Lowest energy at 10 flux quanta per cell in a hexagonal lattice with plane group p3

A spinless charge in the infinite plane has H = (−i∇ − A)² + V, with

V = 0.2 C₁ − 0.1 C₂ − 0.1 C₃
C₁ = sin x − sin y − sin(x − y)
C₂ = sin(2x − y) − sin(x − 2y) − sin(x + y)
C₃ = sin 2x − sin 2y − sin(2x − 2y)

The coordinates are the phases bᵢ·r of the cell's reciprocal basis, so ∇² = ∂x² + ∂x∂y + ∂y², with energies in units of ħ²b₁²/2m. Reciprocal vectors G = (h, j) have integer entries, and |G|² = h² + hj + j². Lengths are in units of 1/b₁. The field B = curl A is uniform, and B times the cell's area is 2π × 10. Bound the bottom E₀ of the spectrum.

Bounds are rounded outwards (lower ones down, upper ones up) unless marked ≈, and the factors exp(−X/2) and √(1 − exp(−X)) below are rounded up. Percentages come from the printed numbers.

The cell's area is 4π²/√0.75, so B ≈ 1.3783222, and without V the Landau levels are (2n + 1)B. Term by term V ≥ −(0.2×3 + 0.1×3 + 0.1×3) = −1.2, and subdividing the cell proves V ≥ v = −0.78. Hence E₀ ≥ B + v ≥ 0.598. By the diamagnetic inequality, E₀ is also at least its value with no field, which plane waves put above −0.071. To mix the two, let K = (−i∇ − A)² ≥ B and write H = 0.9K + (0.1K + V). The bracket is at least the bottom of −0.1∇² + V, which plane waves put above −0.427. So E₀ ≥ 0.9B − 0.427 ≥ 0.813, better than either.

Let P project on the lowest Landau level. It turns a wave exp(iG·r) into exp(−X/2) times a unitary, with X = |G|²/2B. These are the waves of V and V²:

wave | G² | sum of coefficients' sizes ≤ | X | exp(−X/2) ≤
C₁ | 1 | 3 | 0.363 | 0.835
C₂ | 3 | 3 | 1.088 | 0.581
C₃ | 4 | 3 | 1.451 | 0.485
C₄ = cos x + cos y + cos(x − y) | 1 | 3 | 0.363 | 0.835
C₅ = cos(2x − y) + cos(x − 2y) + cos(x + y) | 3 | 3 | 1.088 | 0.581
C₆ = cos 2x + cos 2y + cos(2x − 2y) | 4 | 3 | 1.45 | 0.485
C₇ = cos(3x − y) + cos(2x − 3y) + cos(x + 2y) | 7 | 3 | 2.54 | 0.281
C₈ = cos(3x − 2y) + cos(2x + y) + cos(x − 3y) | 7 | 3 | 2.54 | 0.281
C₉ = cos 3x + cos 3y + cos(3x − 3y) | 9 | 3 | 3.26 | 0.196
C₁₀ = cos(4x − 2y) + cos(2x − 4y) + cos(2x + 2y) | 12 | 3 | 4.35 | 0.114
C₁₁ = cos(4x − y) + cos(3x − 4y) + cos(x + 3y) | 13 | 3 | 4.72 | 0.095
C₁₂ = cos(4x − 3y) + cos(3x + y) + cos(x − 4y) | 13 | 3 | 4.72 | 0.095
C₁₃ = cos 4x + cos 4y + cos(4x − 4y) | 16 | 3 | 5.804 | 0.055

So ‖PVP‖ ≤ 0.6×0.835 + 0.3×0.581 + 0.3×0.485 = 0.8208. Each wave leaks out of the level with amplitude √(1 − exp(−X)), so the squared coupling to higher levels is at most (0.6×0.552 + 0.3×0.815 + 0.3×0.876)² ≤ 0.704. It's also at most ‖PV²P‖, and
V² = 0.09 − 0.06 C₄ + 0.07 C₅ − 0.03 C₆ − 0.01 C₇ − 0.03 C₈ + 0.03 C₉ + 0.005 C₁₀ − 0.01 C₁₁ + 0.01 C₁₂ − 0.005 C₁₃
makes that at most 0.09 + 0.18×0.835 + 0.21×0.581 + 0.09×0.485 + 0.03×0.281 + 0.09×0.281 + 0.09×0.196 + 0.015×0.114 + 0.03×0.095 + 0.03×0.095 + 0.015×0.055 ≤ 0.466. The two blocks of H are at least B − 0.8208 ≥ 0.5575 and 3B + v ≥ 3.3549. The 2×2 matrix with that diagonal and squared coupling 0.466 gives E₀ ≥ 0.399, which is no improvement. From above, the level's Gaussian state damps each wave by exp(−X). Centred at (4/3, 2/3)π, where C₁ ≈ −2.60, C₂ ≈ 0 and C₃ ≈ 2.60, it gives E₀ ≤ 0.956.

The unitaries for (1, 0) and (0, 1) commute up to exp(±2πi × 1/10), so they reduce to 10×10 clock and shift matrices, times phases exp(iθ₁) and exp(iθ₂). Now let P keep N levels. At each θ, Ritz's method gives an upper bound. Any E < (2N + 1)B + v is a lower one if no eigenvalue falls below it on subtracting [PV²P − (PVP)²]/[(2N + 1)B + v − E] (Schur). The best state's energy is stationary in θ, so a grid of half-spacing δ misses it by at most ½Σ|V(G)|(|h| + |j|)²δ² ≈ 2.90δ², an allowance that the lower bounds include.

N | (2N + 1)B + v | E₀ ≥ | E₀ ≤ | width/(B − E₀) | allowance for θ | time
1 | 3.35 | 0.926 | 0.951 | 5.6% | 9.8×10⁻⁵ | 2.1 s
2 | 6.11 | 0.9323 | 0.9356 | 0.74% | 9.8×10⁻⁵ | 2.3 s
4 | 11.62 | 0.93299 | 0.93323 | 0.054% | 9.8×10⁻⁵ | 4.9 s
8 | 22.65 | 0.933010 | 0.933109 | 0.022% | 9.8×10⁻⁵ | 13 s

So 0.933010 ≤ E₀ ≤ 0.933109, and the lattice lowers the energy by between 0.445213 and 0.445313. The lowest level's upper bound alone finds 96% of the proved 0.445213. At other fields:

flux quanta | B | E₀ | B − E₀
0 | 0 | [−0.071, −0.070] | [0.070, 0.071]
5 | 0.6892 | [0.374, 0.375] | [0.314, 0.316]
10 | 1.3783222 | [0.933010, 0.933109] | [0.445213, 0.445313]
20 | 2.7566 | [2.188, 2.191] | [0.565, 0.569]